The anatomy of a DQG certificate for malonaldehyde enol (C₃H₄O₂), (10e, 10o)

The model geometry is planar Cs, with these bond lengths in Å: C1–O1 1.31; C1–C2 1.36; C2–C3 1.43; C3–O2 1.23; O1–H1 1.00; C1–H2 1.09; C2–H3 1.07; C3–H4 1.10. Angles: O1–C1–C2 124°, C3–C2–C1 120°, O2–C3–C2 124°, H2–C1–C2 122°, H3–C2–C1 121°, H1–O1–C1 107°, H4–C3–C2 116°. Dihedrals: O1–C1–C2–C3 0°, O2–C3–C2–C1 0°, H1–O1–C1–C2 0°. H is the Coulomb Hamiltonian of 10 electrons in the 10 natural orbitals of a ¹A′ CASSCF/cc-pVDZ solution, with 14 inner orbitals (13 a′, 1 a″) kept full. This finite model is defined by its integrals in double precision, and its lower bounds say nothing about the continuum.

Orbitals (Cs labels; main atomic weights):
1 (a′): σ(C2–C3); C2 2p 31%, C3 2s 28%, C3 2p 20%
2 (a′): σ(C1–H2); H2 1s 40%, C1 2p 36%
3 (a′): σ(C3–H4); C3 2p 45%, H4 1s 34%
4 (a″): π(C–C, C–O); C2 2p 36%, C3 2p 30%, O2 2p 20%
5 (a″): π(C1–C2, C3–O2); O2 2p 48%, C2 2p 23%
6 (a″): π*(C3–O2); C3 2p 35%, C1 2p 30%, O2 2p 23%
7 (a″): π*(C–C, C–O); C1/C3 2p 52%, C2 2p 36%
8 (a′): σ*(C3–H4); H4 1s 41%, C3 2s 29%
9 (a′): σ*(C1–H2); H2 1s 50%, C1 2p 23%
10 (a′): σ*(C2–C3); C3 2p 36%, C2 2p 23%, C2 2s 16%

The determinant Φ with occupations |2222200000⟩ lies at −265.6507 hartree. E is H's lowest singlet eigenvalue, in millihartree (mEh) from there, and −E will be called the correlation energy. Which spin and symmetry blocks of the D, Q and G conditions carry the lower bound, and which squares hold its slack?

Energy bounds are rounded outwards (lower ones down, upper ones up). The gaps and percentages that follow come from the printed numbers, except the channels' shares in Φ and Ψ, which are rounded to add up to 100%.

⟨H⟩ is linear in the one- and two-electron density matrices (the moments), so its minimum under conditions that every state obeys is a lower bound, here certified in interval arithmetic. The minimizing moments are called the optimum. With annihilators a, occupations n = a†a and their total N, ⟨B†B⟩ ≥ 0 for any linear combination B of monomials aa (D), a†a† (Q) or a†a (G). The moments are spin-invariant, and obey the sum rules ⟨X(N − 10)⟩ = ⟨XS_z⟩ = 0 for X = 1 or a†a. So the 10 electrons form 15 singlet and 30 triplet pairs, as do the 10 holes. The singlet operators are P(p,q) = (a_p↑a_q↓ + a_q↑a_p↓)/√2, P(p,p) = a_p↑a_p↓ and C(p,q) = (a†_p↑a_q↑ + a†_p↓a_q↓)/√2, and the triplets are represented by R(p,q) = a_p↑a_q↑ and M(p,q) = a†_p↑a_q↓. Each condition thus splits into a singlet and a triplet channel, which are matrices with a row for each operator.

Full CI (9,772 ¹A′ functions) gives a state Ψ with the leading weights |2222200000⟩ 0.906, |2222020000⟩ 0.023, |2221111000⟩ 0.022, |2220220000⟩ 0.0057, |2022200020⟩ 0.0056, |2222002000⟩ 0.0041 and occupations 1.984, 1.980, 1.979, 1.948, 1.915, 0.089, 0.049, 0.020, 0.019, 0.016. Ψ proves E ≤ −115.21 and is numerically exact, so a lower bound's gap to that is its own slack. DQG gives E ≥ −132.66 in 2.9 s, a gap of 17.45 mEh, or 15% of the correlation energy.

The multipliers found write H − L = Σ w B†B, with L the bound and w ≥ 0 in mEh, up to the sum rules and the spin average. So in Φ the squares add up to −L = 132.66 mEh. These are the largest, with the leading terms of each normalized B (all such details are uncertified).
block | terms of B that annihilate Φ | its other terms | w | ⟨B†B⟩ in Φ | product
G singlet A′ | 0.50 C(1,10) − 0.37 C(3,10) − 0.31 C(1,8) + … | 0.27 C(2,2) − 0.16 C(1,1) − 0.10 C(4,4) − 0.08 C(7,4) − 0.06 C(7,5) + … | 1041 | 0.018 | 18.7
G singlet A′ | 0.38 C(9,9) + 0.27 C(3,10) + 0.25 C(1,8) + … | 0.37 C(2,2) − 0.21 C(3,3) − 0.17 C(1,1) + … | 1774 | 0.0087 | 15.4
D singlet A′ | 0.64 P(6,6) + 0.53 P(6,7) + 0.37 P(7,7) + … | 0.14 P(5,5) + 0.09 P(4,4) − 0.07 P(4,5) + 0.05 P(1,1) + 0.03 P(3,3) + … | 304 | 0.037 | 11.2
G singlet A′ | 0.57 C(3,8) + 0.28 C(1,8) − 0.27 C(2,9) + … | 0.15 C(3,3) − 0.11 C(1,1) + 0.06 C(8,3) − 0.04 C(4,4) + 0.03 C(8,1) + … | 933 | 0.010 | 9.33
That is 41% of the sum.

In Ψ they add up to the gap, and the bound would be exact if every B annihilated Ψ. These are the largest there.
block | terms of B that annihilate Φ | its other terms | w | ⟨B†B⟩ in Ψ | product
G singlet A′ | 0.38 C(9,9) + 0.27 C(3,10) + 0.25 C(1,8) + … | 0.37 C(2,2) − 0.21 C(3,3) − 0.17 C(1,1) + … | 1774 | 0.00076 | 1.35
G singlet A′ | 0.50 C(1,10) − 0.37 C(3,10) − 0.31 C(1,8) + … | 0.27 C(2,2) − 0.16 C(1,1) − 0.10 C(4,4) − 0.08 C(7,4) − 0.06 C(7,5) + … | 1041 | 0.0010 | 1.04
G singlet A″ | 0.53 C(1,4) − 0.33 C(4,1) − 0.32 C(10,7) + … | 0.02 C(6,1) + … | 187 | 0.0052 | 0.972
G singlet A″ | 0.46 C(1,7) − 0.41 C(4,10) + 0.38 C(4,8) + … | 0.03 C(8,4) + 0.02 C(7,3) + 0.02 C(6,1) − 0.02 C(10,4) + 0.01 C(7,1) | 207 | 0.0039 | 0.807
That is 24% of the sum.

Each channel's share of those two sums, over all its squares before rounding, and the bound without it:
channel | rows | in Φ | in Ψ | E ≥ without it | factor on the gap
D singlet | 55 | 14% | 8% | −136.8 | ×1.24
D triplet | 45 | < 1% | 7% | −134.04 | ×1.08
Q singlet | 55 | 14% | 7% | −137.9 | ×1.30
Q triplet | 45 | < 1% | 2% | −133.10 | ×1.03
G singlet | 100 | 52% | 57% | −1370 | ×71.9
G triplet | 100 | 20% | 19% | −147.0 | ×1.82

Without the G singlet, the optimum violates G, for example on orbitals 4 [π(C–C, C–O)] and 5 [π(C1–C2, C3–O2)]. Take B₁ = a†₅↓a₄↓ and B₂ = a†₄↑a₅↑.
rounded mean of | Ψ | optimum
B₁†B₁ = n₄↓(1−n₅↓) = n₄↓ − n₄↓n₅↓ | 0.041 | 0.158
B₂†B₂ = (1−n₄↑)n₅↑ = n₅↑ − n₄↑n₅↑ | 0.024 | 0.072
B₁†B₂ = a†₄↓a₅↓a†₄↑a₅↑ = a†₄↑a†₄↓a₅↓a₅↑ | 0.016 | −0.233
In the last column the cross term's size exceeds the Cauchy–Schwarz limit √(0.158×0.072) = 0.107. For B = B₁ + B₂, ⟨B†B⟩ = 0.158 + 0.072 − 2×0.233 = −0.236, against 0.097 in Ψ.

Without the G triplet, the optimum violates G, for example on orbitals 6 [π*(C3–O2)] and 7 [π*(C–C, C–O)]. Take B₁ = a†₇↑a₆↓ and B₂ = a†₆↑a₇↓.
rounded mean of | Ψ | optimum
B₁†B₁ = n₆↓(1−n₇↑) = n₆↓ − n₆↓n₇↑ | 0.032 | 0.018
B₂†B₂ = (1−n₆↑)n₇↓ = n₇↓ − n₆↑n₇↓ | 0.013 | 0.002
B₁†B₂ = a†₆↓a₇↑a†₆↑a₇↓ = −a†₆↑a†₆↓a₇↓a₇↑ | −0.014 | −0.017
In the last column the cross term's size exceeds the Cauchy–Schwarz limit √(0.018×0.002) = 0.006. For B = B₁ + B₂, ⟨B†B⟩ = 0.018 + 0.002 − 2×0.017 = −0.014, against 0.017 in Ψ.

Without the Q singlet, the optimum violates Q, for example on orbitals 1 [σ(C2–C3)], 5 [π(C1–C2, C3–O2)] and 6 [π*(C3–O2)]. Take B₁ = a†₆↑a†₆↓, B₂ = a†₅↑a†₅↓ and B₃ = a†₁↑a†₁↓.
rounded mean of | Ψ | optimum
B₁†B₁ = (1−n₆↑)(1−n₆↓) = 1 − n₆↑ − n₆↓ + n₆↑n₆↓ | 0.942 | 0.936
B₂†B₂ = (1−n₅↑)(1−n₅↓) = 1 − n₅↑ − n₅↓ + n₅↑n₅↓ | 0.029 | 0.031
B₃†B₃ = (1−n₁↑)(1−n₁↓) = 1 − n₁↑ − n₁↓ + n₁↑n₁↓ | 0.003 | 0.004
B₁†B₂ = a₆↓a₆↑a†₅↑a†₅↓ = a†₅↑a†₅↓a₆↓a₆↑ | −0.150 | −0.171
B₁†B₃ = a₆↓a₆↑a†₁↑a†₁↓ = a†₁↑a†₁↓a₆↓a₆↑ | −0.015 | −0.067
B₂†B₃ = a₅↓a₅↑a†₁↑a†₁↓ = a†₁↑a†₁↓a₅↓a₅↑ | 0.003 | −0.002
For B = B₁ + 3B₂ + 3B₃, the last column gives ⟨B†B⟩ = 0.936 + 9×0.031 + 9×0.004 − 6×0.171 − 6×0.067 − 18×0.002 = −0.213, against 0.294 in Ψ.

Without the D singlet, the optimum violates D, for example on orbitals 5 [π(C1–C2, C3–O2)], 6 [π*(C3–O2)] and 9 [σ*(C1–H2)]. Take B₁ = a₅↓a₅↑, B₂ = a₆↓a₆↑ and B₃ = a₉↓a₉↑.
rounded mean of | Ψ | optimum
B₁†B₁ = n₅↑n₅↓ | 0.9439 | 0.9423
B₂†B₂ = n₆↑n₆↓ | 0.0313 | 0.0357
B₃†B₃ = n₉↑n₉↓ | 0.0075 | 0.0085
B₁†B₂ = a†₅↑a†₅↓a₆↓a₆↑ | −0.1503 | −0.1736
B₁†B₃ = a†₅↑a†₅↓a₉↓a₉↑ | −0.0014 | −0.0143
B₂†B₃ = a†₆↑a†₆↓a₉↓a₉↑ | 0.0010 | −0.0092
For B = B₁ + 4B₂ + 3B₃, the last column gives ⟨B†B⟩ = 0.9423 + 16×0.0357 + 9×0.0085 − 8×0.1736 − 6×0.0143 − 24×0.0092 = −0.1054, against 0.3254 in Ψ.

Without the D triplet, the optimum violates D, for example on orbitals 1 [σ(C2–C3)], 3 [σ(C3–H4)] and 10 [σ*(C2–C3)]. Take B₁ = a₁₀↑a₁↑ and B₂ = a₁₀↑a₃↑.
rounded mean of | Ψ | optimum
B₁†B₁ = n₁↑n₁₀↑ | 0.00442 | 0.00465
B₂†B₂ = n₃↑n₁₀↑ | 0.00388 | 0.00265
B₁†B₂ = n₁₀↑a†₁↑a₃↑ | 0.00280 | 0.00398
In the last column the cross term's size exceeds the Cauchy–Schwarz limit √(0.00465×0.00265) = 0.00351. For B = B₁ − B₂, ⟨B†B⟩ = 0.00465 + 0.00265 − 2×0.00398 = −0.00066, against 0.00270 in Ψ.

Dropping a single symmetry block of G gives these lower bounds, and factors on the gap.
symmetry | rows | singlet | triplet
A′ | 52 | −1360 (×71.3) | −146.7 (×1.80)
A″ | 48 | −139.0 (×1.36) | −132.73 (×1.00)